Testing second-order perturbation theory for a linear rotor in an axial field

(a) A linear rotor has H = L² + V with V = cos θ + (1/2) cos²θ, in units of its rotational constant. E₀ is its lowest energy. Let C be the energy through second order in P = V. First order is too high and the second-order term is negative, which suggests E₀ ≥ C. Prove or refute this.
(b) As in (a), with V = 4 cos θ + (1/2) cos²θ.
(c) As in (a), with V = 6 cos θ + (1/2) cos²θ.

Bounds are rounded outwards (lower ones down, upper ones up), energy variances are rounded up, and in the proof C is rounded towards E₀. Gaps and percentages come from the rounded numbers as printed.

(a) The ground state has no node, so work among functions of θ alone. Here ∇²ψ = ψ″ + ψ′ cot θ, with weight sin θ. With c = cos θ ∈ [−1, 1], V = c²/2 + c.

Without P = c²/2 + c the state is φ = 1, at energy 0. Averaging over the normalized measure, ⟨cⁿ⁺²⟩/⟨cⁿ⟩ = (n + 1)/(n + 3) and odd moments vanish, so ⟨c²⟩ = 1/3 and ⟨c⁴⟩ = 1/5. Then the first order is ⟨c²/2 + c⟩ = 1/6. The correction gφ solves −∇²g = −c²/2 − c + 1/6, and matching powers gives g = −c²/12 − c/2. The second order is
  ⟨g(P − 1/6)⟩ = ⟨−c⁴/24 − c³/3 − 35c²/72 + c/12⟩ = −1/120 − 35/216 = −23/135
so C = 1/6 − 23/135 = −1/270 < −0.00370.

Let E₁ be the next level in this sector. Without V, level n is n(n + 1). Since
  V + 1/2 = c²/2 + c + 1/2 = (1/2)(c + 1)² ≥ 0
min–max gives E₁ ≥ 2 − 1/2 = 3/2. If E₁ ≥ ρ, then (H − E₀)(H − ρ) ≥ 0, so a state of mean energy η < ρ and variance σ² gives Temple's bounds η − σ²/(ρ − η) ≤ E₀ ≤ η.

For ψ = 1 − 5c/12, Hψ = −5c³/24 + c²/12 + c/6. Averaging over the normalized measure, ⟨cⁿ⁺²⟩/⟨cⁿ⟩ = (n + 1)/(n + 3) and odd moments vanish, so ⟨c²⟩ = 1/3, ⟨c⁴⟩ = 1/5 and ⟨c⁶⟩ = 1/7. Then
  ‖ψ‖² = ⟨25c²/144 − 5c/6 + 1⟩ = 25/432 + 1 = 457/432
  (ψ, Hψ) = ⟨25c⁴/288 − 35c³/144 + c²/72 + c/6⟩ = 5/288 + 1/216 = 19/864
  ‖Hψ‖² = ⟨25c⁶/576 − 5c⁵/144 − c⁴/16 + c³/36 + c²/36⟩ = 25/4032 − 1/80 + 1/108 = 179/60480
so η = (19/864)/(457/432) = 19/914 and σ² = (179/60480)/(457/432) − (19/914)² < 0.00237. Thus E₀ ≥ 19/914 − 0.00237/(3/2 − 19/914) > 0.01918. That exceeds C, so the claim is true here.

So 0.01918 ≤ E₀ ≤ 0.02079, a gap of 0.31% of the zero-point energy (0.520). Numerically (uncertified) E₀ ≈ 0.020296. On the same scale the lower bound misses it by 0.21%, and the upper by 0.095%. C ≈ −0.003704 lies below the numerical E₀ by 4.6% of that scale.

(b) With c = cos θ ∈ [−1, 1], V = c²/2 + 4c.

Without P = c²/2 + 4c the state is φ = 1, at energy 0. Averaging over the normalized measure, ⟨cⁿ⁺²⟩/⟨cⁿ⟩ = (n + 1)/(n + 3) and odd moments vanish, so ⟨c²⟩ = 1/3 and ⟨c⁴⟩ = 1/5. Then the first order is ⟨c²/2 + 4c⟩ = 1/6. The correction gφ solves −∇²g = −c²/2 − 4c + 1/6, and matching powers gives g = −c²/12 − 2c. The second order is
  ⟨g(P − 1/6)⟩ = ⟨−c⁴/24 − 4c³/3 − 575c²/72 + c/3⟩ = −1/120 − 575/216 = −721/270
so C = 1/6 − 721/270 = −338/135 < −2.5037.

For real W(θ), integrating ‖ψ′ + Wψ‖² by parts gives H = A†A + U, with A = d/dθ + W and U = V + div W − W², where div W = W′ + W cot θ. As A†A ≥ 0, E₀ ≥ inf U, and a number lies under U if the difference can be written with no negative term. With W = a sin θ, U = (a² + 1/2)c² + (2a + 4)c − a², and inf U is largest near a = −1.03. For W = −sin θ,
  div W = −2c and W² = 1 − c²
  U = 3c²/2 + 2c − 1
  U + 5/3 = 3c²/2 + 2c + 2/3 = (3/2)(c + 2/3)² ≥ 0
so E₀ ≥ −5/3 > −1.6667. That exceeds C, so the claim is true here.

Upper bound. The mean energy of any trial state is at least E₀. Take ψ = 1 − c, so that ψ′ = sin θ. Averaging over the normalized measure, ⟨cⁿ⁺²⟩/⟨cⁿ⟩ = (n + 1)/(n + 3) and odd moments vanish, so ⟨c²⟩ = 1/3 and ⟨c⁴⟩ = 1/5. Then
  norm = ⟨c² − 2c + 1⟩ = 1/3 + 1 = 4/3
  kinetic = ⟨−c² + 1⟩ = −1/3 + 1 = 2/3
  potential = ⟨c⁴/2 + 3c³ − 15c²/2 + 4c⟩ = 1/10 − 5/2 = −12/5
and E₀ ≤ (2/3 − 12/5)/(4/3) = −13/10 = −1.3.

A more flexible state does better. Take ψ = 1 − 8c/5 + 4c²/5, so that ψ′ = (8/5 − 8c/5) sin θ. With ⟨c⁶⟩ = 1/7 as well,
  norm = ⟨16c⁴/25 − 64c³/25 + 104c²/25 − 16c/5 + 1⟩ = 16/125 + 104/75 + 1 = 943/375
  kinetic = ⟨−64c⁴/25 + 128c³/25 − 128c/25 + 64/25⟩ = −64/125 + 64/25 = 256/125
  potential = ⟨8c⁶/25 + 32c⁵/25 − 204c⁴/25 + 376c³/25 − 123c²/10 + 4c⟩ = 8/175 − 204/125 − 41/10 = −9951/1750
and E₀ ≤ (256/125 − 9951/1750)/(943/375) < −1.4468.

So −1.6667 ≤ E₀ ≤ −1.4468, a gap of 11% of the zero-point energy (2.05). Numerically (uncertified) E₀ ≈ −1.45150. On the same scale the lower bound misses it by 10%, and the upper bounds −1.3000 and −1.4468 by 7.4% and 0.23%. C ≈ −2.50370 lies below the numerical E₀ by 51% of that scale.

(c) With c = cos θ ∈ [−1, 1], V = c²/2 + 6c.

Without P = c²/2 + 6c the state is φ = 1, at energy 0. Averaging over the normalized measure, ⟨cⁿ⁺²⟩/⟨cⁿ⟩ = (n + 1)/(n + 3) and odd moments vanish, so ⟨c²⟩ = 1/3 and ⟨c⁴⟩ = 1/5. Then the first order is ⟨c²/2 + 6c⟩ = 1/6. The correction gφ solves −∇²g = −c²/2 − 6c + 1/6, and matching powers gives g = −c²/12 − 3c. The second order is
  ⟨g(P − 1/6)⟩ = ⟨−c⁴/24 − 2c³ − 1295c²/72 + c/2⟩ = −1/120 − 1295/216 = −1621/270
so C = 1/6 − 1621/270 = −788/135 < −5.837.

With W = a sin θ, U = (a² + 1/2)c² + (2a + 6)c − a², and inf U is largest near a = −1.36. For W = −(3/2) sin θ,
  div W = −3c and W² = 9/4 − 9c²/4
  U = 11c²/4 + 3c − 9/4
  U + 135/44 = 11c²/4 + 3c + 9/11 = (11/4)(c + 6/11)² ≥ 0
so E₀ ≥ −135/44 > −3.069. That exceeds C, so the claim is true here.

Upper bound. Take ψ = 1 − c, so that ψ′ = sin θ. Averaging over the normalized measure, ⟨cⁿ⁺²⟩/⟨cⁿ⟩ = (n + 1)/(n + 3) and odd moments vanish, so ⟨c²⟩ = 1/3 and ⟨c⁴⟩ = 1/5. Then
  norm = ⟨c² − 2c + 1⟩ = 1/3 + 1 = 4/3
  kinetic = ⟨−c² + 1⟩ = −1/3 + 1 = 2/3
  potential = ⟨c⁴/2 + 5c³ − 23c²/2 + 6c⟩ = 1/10 − 23/6 = −56/15
and E₀ ≤ (2/3 − 56/15)/(4/3) = −23/10 = −2.3.

A more flexible state does better. Take ψ = 1 − 7c/3 + 5c²/3, so that ψ′ = (7/3 − 10c/3) sin θ. With ⟨c⁶⟩ = 1/7 as well,
  norm = ⟨25c⁴/9 − 70c³/9 + 79c²/9 − 14c/3 + 1⟩ = 5/9 + 79/27 + 1 = 121/27
  kinetic = ⟨−100c⁴/9 + 140c³/9 + 17c²/3 − 140c/9 + 49/9⟩ = −20/9 + 17/9 + 49/9 = 46/9
  potential = ⟨25c⁶/18 + 115c⁵/9 − 761c⁴/18 + 151c³/3 − 55c²/2 + 6c⟩ = 25/126 − 761/90 − 55/6 = −3659/210
and E₀ ≤ (46/9 − 3659/210)/(121/27) = −23271/8470 < −2.747.

So −3.069 ≤ E₀ ≤ −2.747, a gap of 12% of the zero-point energy (2.72). Numerically (uncertified) E₀ ≈ −2.7764. On the same scale the lower bound misses it by 11%, and the upper bounds −2.300 and −2.747 by 18% and 1.1%. C ≈ −5.8370 lies below the numerical E₀ by 113% of that scale.